A two-dimensional donor in a disc with a harmonic potential and a Neumann wall: Temple and Lehmann bounds

In effective atomic units, H = −½∇² − 1/r + 0.125r² acts in the 2D continuum region r < 1.5, with ∂ψ/∂r = 0 at r = 1.5. States go as e^(imφ). Enclose E, the second level with m = 0. Levels are counted within that sector.

Bounds, including intermediate ones, are rounded outwards (lower ones down, upper ones up). Gaps and percentages come from the printed numbers.

If E < ρ ≤ E₃, the third level, then (H − E)(H − ρ) ≥ 0. That gives Temple's E ≥ ⟨H⟩ − variance/(ρ − ⟨H⟩) whenever ⟨H⟩ < ρ. A polynomial with two nodes whose local energy Hψ/ψ is proved to exceed 7.89 shows that E₃ does too. Rounding down, take ρ = 7.8.

Put r = 1.5x and write the radial function as f(x). On 0 < x < 1,
  Hf = [−64x f″ − 64f′ − (192 − 81x³)f]/(288x).
The measure is x dx, and f needs f′(1) = 0. In two dimensions ⟨H²⟩ diverges without the cusp f′(0) = −3f(0), so that is imposed too. The first three basis functions are
  f₁ = 2 − 6x + 3x²,  Hf₁ = 4/3 − 2x + (9/16)x² − (27/16)x³ + (27/32)x⁴
  f₂ = 3x² − 2x³,  Hf₂ = −8/3 + 2x + (4/3)x² + (27/32)x⁴ − (9/16)x⁵
  f₃ = 4x³ − 3x⁴,  Hf₃ = −8x + 8x² + 2x³ + (9/8)x⁵ − (27/32)x⁶
i, j | ⟨fᵢ, fⱼ⟩ | ⟨fᵢ, Hfⱼ⟩ | ⟨Hfᵢ, Hfⱼ⟩
1, 1 | 3/10 | 4961/26880 | 21275/129024
1, 2 | −9/35 | −3187/26880 | −368043/1576960
2, 2 | 2/7 | −541/8960 | 2514221/4257792
1, 3 | −67/280 | −1681/13440 | −3912431/14192640
2, 3 | 43/168 | −859/73920 | ≈0.631474607
3, 3 | 7/30 | 333/7040 | 5278237/6150144

The 2×2 secular equation 442368ε² + 595140ε − 569021 = 0 has roots −1.9913 and 0.64596 (rounded up), so E ≤ 0.64596. Lehmann's vector, which maximizes the Temple bound, is near
  f = 5f₁ + f₂ = 10 − 30x + 18x² − 2x³,
  Hf = 4 − 8x + (199/48)x² − (135/16)x³ + (81/16)x⁴ − (9/16)x⁵,
with ⟨H⟩ = 22633/35040 ≈ 0.645919 and variance 0.03902. Subtracting 0.03902/7.154 ≈ 0.005454 gives E ≥ 0.64046.
The 3×3 secular equation ε³ − 6.77580ε² − 13.1280ε + 10.9358 ≈ 0 has roots −2.0774, 0.64101 and 8.2123 (rounded up), so E ≤ 0.64101. Lehmann's vector is near
  f = 34f₁ + 3f₂ + 5f₃ = 68 − 204x + 111x² + 14x³ − 15x⁴,
  Hf = 112/3 − 102x + (505/8)x² − (379/8)x³ + (999/32)x⁴ + (63/16)x⁵ − (135/32)x⁶,
with ⟨H⟩ ≈ 0.6414253 and variance 0.003260. Subtracting 0.003260/7.159 ≈ 0.0004554 gives E ≥ 0.640969.

More polynomials close the gap, which is given relative to Δ = E₃ − E ≈ 7.25:
functions | Ritz upper | Temple with Ritz's vector | Lehmann lower | gap/Δ | seconds
2 | 0.6460 | 0.6403 | 0.6405 | 7.6e-4 | 0.003
3 | 0.641004 | 0.640913 | 0.640971 | 4.6e-6 | 0.004
4 | 0.6409778 | 0.6409742 | 0.6409758 | 2.8e-7 | 0.005
5 | 0.640977140 | 0.640977044 | 0.640977068 | 9.9e-9 | 0.006

At ρ = 7.8, raising the lower bound from 0.640971 to 0.640977068 closes 18% of the 3-function gap.

Local-energy bounds on the same level as the outer wall moves:
outer wall's r | lower | upper
1.05 | 2.6634 | 2.6635
1.35 | 1.0256 | 1.0257
1.5 | 0.6409 | 0.6410
1.95 | 0.1928 | 0.1929